Barta's bound for the XY model on a 7-site fragment of the honeycomb lattice

For 7 spins 1/2, H = Σ (SᵢˣSⱼˣ + SᵢʸSⱼʸ) over 6 bonds: 1–4, 2–3, 2–5, 4–5, 5–6, 6–7. Bound the lowest energy E with total Sᶻ = 1/2, and the step from E to the lowest energy with Sᶻ = 3/2.

Bounds are rounded outwards (lower ones down, upper ones up) unless marked “about”, and the stars' minima are rounded down. Errors and the step's range come from the printed bounds.

Rotating the sublattice {2,4,6} by π about z (Marshall) makes every exchange element −1/2, so E ≥ min Hψ/ψ for any ψ > 0 on the 35 configurations with 3 spins down. If a counts antiparallel bonds, ψ = 1 has Hψ/ψ = −0.5a. As a is at most 6 and averages 6×2×3×4/(7×6) = 24/7, −3 ≤ E ≤ −1.714.

Take ψ = tᵃ with t = 1.22. Exchanging an antiparallel bond's spins adds −½t^(the change in a) to the diagonal energy. The worst configuration at each a:
a | configurations | down spins of the worst | Hψ/ψ
6 | 1 | {2,4,6} | −½(3t⁻¹ + 3t⁻³) ≥ −2.056
5 | 6 | {1,2,6} | −½(t + 4t⁻¹) ≥ −2.250
4 | 9 | {1,3,6} | −½(3t + t⁻¹) ≥ −2.240
3 | 10 | {2,4,5} | −½(t³ + 2t) ≥ −2.128
2 | 9 | {1,2,3} | −½(t³ + t) ≥ −1.518
So E ≥ −2.250. Raising t worsens the row a = 4, and lowering it a = 5. Numerically, those values of a hold 35% and 35% of the true state's weight.

For comparison, a star of d bonds with Sᶻ = m has its lowest level at −Δ/4 − ½√((d+1)²/4 + (Δ² − 1)m²) if |m| ≤ (d − 1)/2, where Δ = 0 is the zz coupling. Its polarized states, at Δd/4, lie higher. H is the sum of the stars of 2 bonds around {2,4,6}, with the minima −½√(1.5² − 1×0.5²), so E ≥ −3×0.708 = −2.124.

The eigenvector certifies −2.00600 ≤ E ≤ −2.00599. Barta's and Rayleigh's bounds, each optimized, with parameters counted after symmetry and errors relative to that upper end:
  tᵃ (1 parameter): −2.246 (12%) and −1.914 (4.6%)
  a factor per bond and site (4 parameters): −2.037 (1.5%) and −2.0046 (0.069%)
  + pairs at distance 2 (5 parameters): −2.021 (0.75%) and −2.00519 (0.040%)
  + all pairs (5 parameters): −2.021 (0.75%) and −2.00519 (0.040%)
Rayleigh's best t is about 1.340, and at its unrounded value Barta's bound is about −2.5.

With 2 spins down, such functions give [−1.588855, −1.588854]. So by them alone the step lies between −1.588855 + 2.00519 = 0.416335 and −1.588854 + 2.021 = 0.432146. That sector's eigenvector certifies [−1.588855, −1.588854], and the two eigenvectors narrow the difference to [0.417135, 0.417146].